Cutting an 11-site piece of the triangular lattice into fragments: lower bounds in the Hubbard model

The sites, with one orbital each, lie on a triangular grid:

           1   2
 3   4   5
   6   7   8
     9  10  11

The 18 nearest-neighbour bonds are 1–2, 3–4–5, 6–7–8, 9–10–11, 1–5, 3–6, 4–6, 4–7, 5–7, 5–8, 6–9, 7–9, 7–10, 8–10 and 8–11. The Hamiltonian is H = −t Σ hᵢⱼ + U Σ nᵢ↑nᵢ↓, where hᵢⱼ = Σσ (c†ᵢσ cⱼσ + h.c.) hops along a bond. Here t = 1 and U = 2, so energies are in units of t.

We bound E₀, the lowest energy of this finite lattice model with 11 electrons, using interacting pieces of at most six sites.

Bounds are rounded outwards (lower ones down, upper ones up), unless marked “about”. Gaps and percentages come from the printed numbers.

From above, the best determinant found gives −10.670 and a Lanczos vector of spin 1/2 over 213,444 determinants gives E₀ ≤ −11.293, with a hopping energy of −15.3. For a lower bound, put xᵢ = nᵢ − 1 and qᵢ = xᵢ²/2. Since Σxᵢ = 0, the on-site terms equal 2Σqᵢ, and any multiple μΣxᵢ can be subtracted. If H is cut into pieces, E₀ is at least the sum of their lowest eigenvalues, each taken over all electron numbers N and spins S (Anderson's bound).

Start with the bonds. Each term is shared equally among those of the 18 pieces that contain it. Here μ = 0. Like pieces share a row.

piece | how many | N, S | energy ≥
−h₁₂ + q₁ + 2q₂ | 1 | 2, 0 | −1.3861
−h₁₅ + q₁ + (1/2)q₅ | 5 | 2, 0 | −1.6599
−h₄₅ + (1/2)(q₄ + q₅) | 4 | 2, 0 | −1.7656
−h₄₇ + (1/2)q₄ + (1/3)q₇ | 5 | 2, 0 | −1.8025
−h₆₉ + (1/2)q₆ + (2/3)q₉ | 2 | 2, 0 | −1.7295
−h₇₉ + (1/3)q₇ + (2/3)q₉ | 1 | 2, 0 | −1.7656

So E₀ ≥ −1.3861 − 5×1.6599 − 4×1.7656 − 5×1.8025 − 2×1.7295 − 1.7656 = −30.9851. The pieces' ground states disagree: ⟨q₁⟩ is 0.162 in {1, 2} but 0.204 in {1, 5} (the symmetry-averaged trial state has 0.164). Moving a little of a term to the piece where it contributes the higher energy raises the sum.

The next table tunes the shares, then adds a free-electron piece that spans the whole graph (its minimum is −Σ|one-electron levels|), and then lets overlapping pieces trade terms Sᵢ·Sⱼ, xᵢxⱼ and longer hops that cancel in the sum. Each entry has its own tuned μ. A linking piece is a bond that those rings miss, with its neighbours if that makes at most six.

pieces | how many | sites in each | equal | tuned | free piece | trades | gap/hopping energy | seconds
bonds | 18 | 2 | −30.99 | −30.92 | −14.82 | −14.82 | 23% | 1.1
connected triples | 35 | 3 | −20.82 | −16.10 | −13.21 | −13.14 | 12% | 4.8
connected sets of four | 65 | 4 | −19.79 | −13.26 | −12.63 | −12.44 | 7.5% | 38
fused triangles (joined in pairs where they share a bond) with linking pieces | 8 | 4–6 | −14.37 | −12.74 | −12.43 | −12.27 | 6.4% | 4.3

For the fused triangles with linking pieces, the three steps remove 53%, 10% and 5% of the equal shares' gap. Without the free piece, the tuned bonds do worse than simply dropping U, which gives about −16.22.

Here is a whole certificate on the fused triangles with linking pieces, with the shares from the column “free piece” rounded. Here μ = 0.78. Four pieces are left with no terms. Copies are images under the symmetry (3↔11, 4↔8, 6↔10). A piece's slack is its mean in the symmetry-averaged trial state less its bound.

piece | copies | N, S | energy ≥ | slack
−0.88h₁₂ − 0.77h₁₅ − 0.49(h₄₅ + h₅₈) − 0.25(h₄₇ + h₇₈) − 0.55h₅₇ + 2(q₁ + q₂ + q₅) + 0.38(q₄ + q₈) + 0.94q₇ − 0.73x₁ − 0.7x₂ − 0.07(x₄ + x₈) − 0.36x₅ − 0.09x₇ | 1 | 6, 0 | −2.546 | 0.235
−0.75h₃₄ − 0.74h₃₆ − 0.62h₄₆ − 0.24h₄₇ − 0.23h₆₇ + 2q₃ + 1.62q₄ + 1.57q₆ + 0.05q₇ − 0.61x₃ − 0.35x₄ − 0.37x₆ + 0.06x₇ | 2 | 4, 0 | −1.431 | 0.186
−0.26(h₆₇ + h₇,₁₀) − 0.47(h₆₉ + h₉,₁₀) − 0.49h₇₉ + 0.43(q₆ + q₁₀) + 0.96q₇ + 2q₉ − 0.02(x₆ + x₁₀) − 0.15x₇ − 0.35x₉ | 1 | 4, 1 | −1.076 | 0.217
−0.12h₁₂ − 0.23h₁₅ − 0.25(h₃₄ + h₈,₁₁) − 0.26(h₃₆ + h₁₀,₁₁) − 0.51(h₄₅ + h₄₇ + h₅₈ + h₆₇ + h₇₈ + h₇₉ + h₇,₁₀) − 0.38(h₄₆ + h₈,₁₀) − 0.45h₅₇ − 0.53(h₆₉ + h₉,₁₀) − 0.05x₁ − 0.08x₂ − 0.17(x₃ + x₁₁) − 0.36(x₄ + x₈) − 0.42x₅ − 0.39(x₆ + x₁₀) − 0.66x₇ − 0.43x₉ | 1 | free | −5.946 | 0.312

So E₀ ≥ −2.546 − 2×1.431 − 1.076 − 5.946 = −12.430. The slacks of all copies add up to 1.136, which is this certificate's gap up to rounding, and 33% of that lies in the piece on {3, 4, 6, 7} and its image. The best entry in the table of all the cuts gives −12.27 ≤ E₀ ≤ −11.293.